Certified correlations of the spin-½ Heisenberg sawtooth chain with a field along z

Each cell n ∈ ℤ has spins aₙ and bₙ of length ½ (ħ = 1), and

H = Σₙ [aₙ·bₙ + bₙ·aₙ₊₁ + aₙ·aₙ₊₁ − 0.5 (aᶻₙ + bᶻₙ)].

Bound the mean of O = aᶻₙ, averaged over n, in every ground state, and then other correlations.

Bounds are rounded outwards (lower ones down, upper ones up). Widths come from the printed bounds.

The spectrum of O runs from −0.5 to 0.5. A matrix-product state of bond dimension χ = 48 has energy at most U = −0.8035 per cell. A ground state of H is a trial state for H + tΣₙO, so if that operator's energy is at least L(t), then t⟨O⟩ ≥ L(t) − U.

For t = 1, that operator is the sum of the translates of

K = a₁·b₁ + b₁·a₂ + a₁·a₂ + 0.25 aᶻ₁ + 0.25 aᶻ₂ − 0.5 bᶻ₁.

The sectors of K begin at 0.75 for total Sᶻ = −3/2, −(1 + √57)/8 ≈ −1.069 for −½, −1 for ½ and 0.75 for 3/2. So ⟨O⟩ ≥ (−1.069 + 0.8035)/1 ≥ −0.266.

For t = −0.25, take

K = 0.39 a₁·b₁ + 0.61 a₂·b₂ + 0.61 b₁·a₂ + 0.39 b₂·a₃ + 0.5 a₁·a₂ + 0.5 a₂·a₃ − 0.13 aᶻ₁ − 0.49 aᶻ₂ − 0.13 aᶻ₃ − 0.25 bᶻ₁ − 0.25 bᶻ₂.

The lowest sectors of K begin at −0.772 for total Sᶻ = −½, −0.849 for ½ and −0.846 for 3/2. So ⟨O⟩ ≤ (−0.849 + 0.8035)/(−0.25) ≤ 0.182.

Averaged over translations, any state's density matrix on the consecutive sites a₁, b₁, a₂, b₂, a₃, b₃, a₄, b₄ (written a₁…b₄) has equal marginals on its first and last six spins. Minimizing the energy over all such matrices, at round values of t picked with hindsight from the optimization below, gives:

t | L(t) | ⟨O⟩
−0.2 | −0.8140 | ≤ 0.053
−0.1 | −0.8056 | ≤ 0.021
−0.05 | −0.8077 | ≤ 0.084
0.1 | −0.8189 | ≥ −0.154
0.2 | −0.8296 | ≥ −0.131
0.5 | −0.876 | ≥ −0.145

With t optimized for each side, and shown rounded, the interval closes as follows. Each row rests on separate certificates, which are not printed. Widths are fractions of the operator's spectral range.

best cluster tried of each length, by L(0) | L(0) | best t (lower, upper) | ⟨O⟩ | width | time
a₁b₁a₂ | −1.00001 | 0.833, −1.077 | −0.236 to 0.372 | 61% | 0.05 s
a₁…b₂ | −1.00001 | 0.833, −1.11 | −0.236 to 0.278 | 51% | 0.1 s
a₁…a₃ | −0.848 | 0.75, −0.209 | −0.194 to 0.169 | 36% | 0.1 s
a₁…b₃ | −0.826 | 0.68, −0.173 | −0.166 to 0.109 | 28% | 0.2 s
a₁…a₄ | −0.816 | 0.326, −0.137 | −0.146 to 0.047 | 19% | 0.4 s
a₁…b₄ | −0.8108 | 0.24, −0.12 | −0.130 to 0.017 | 15% | 0.8 s

Without any U, a₁…b₄ allows −0.5 to 0.5; with U = −0.531 (χ = 1), −0.451 to 0.451; with U = −0.781 (χ = 2), −0.189 to 0.164; with U = −0.7994 (χ = 4), −0.144 to 0.049; with U = −0.8024 (χ = 8), −0.134 to 0.026.

The same method bounds other means. The last two columns, from the density matrix that gives L(0) and from the trial state, are uncertified.

operator | spectral range | proved on a₁…b₄ | width | at L(0) | trial state
aₙ·bₙ | 1 | −0.285 to −0.060 | 23% | −0.168 | −0.183
aₙ·aₙ₊₁ | 1 | −0.416 to −0.161 | 26% | −0.316 | −0.284
aᶻₙ | 1 | −0.130 to 0.017 | 15% | −0.069 | −0.071
bᶻₙ | 1 | 0.258 to 0.469 | 21% | 0.389 | 0.379
aᶻₙbᶻₙ | 0.5 | −0.096 to −0.024 | 14% | −0.060 | −0.063
aˣₙbˣₙ + aʸₙbʸₙ | 1 | −0.195 to −0.024 | 17% | −0.108 | −0.119
aᶻₙaᶻₙ₊₁ | 0.5 | −0.137 to −0.046 | 18% | −0.096 | −0.088
aˣₙaˣₙ₊₁ + aʸₙaʸₙ₊₁ | 1 | −0.287 to −0.110 | 18% | −0.220 | −0.196
bᶻₙbᶻₙ₊₁ | 0.5 | 0.045 to 0.220 | 35% | 0.144 | 0.140

The sign of ⟨aᶻₙ⟩ stays open.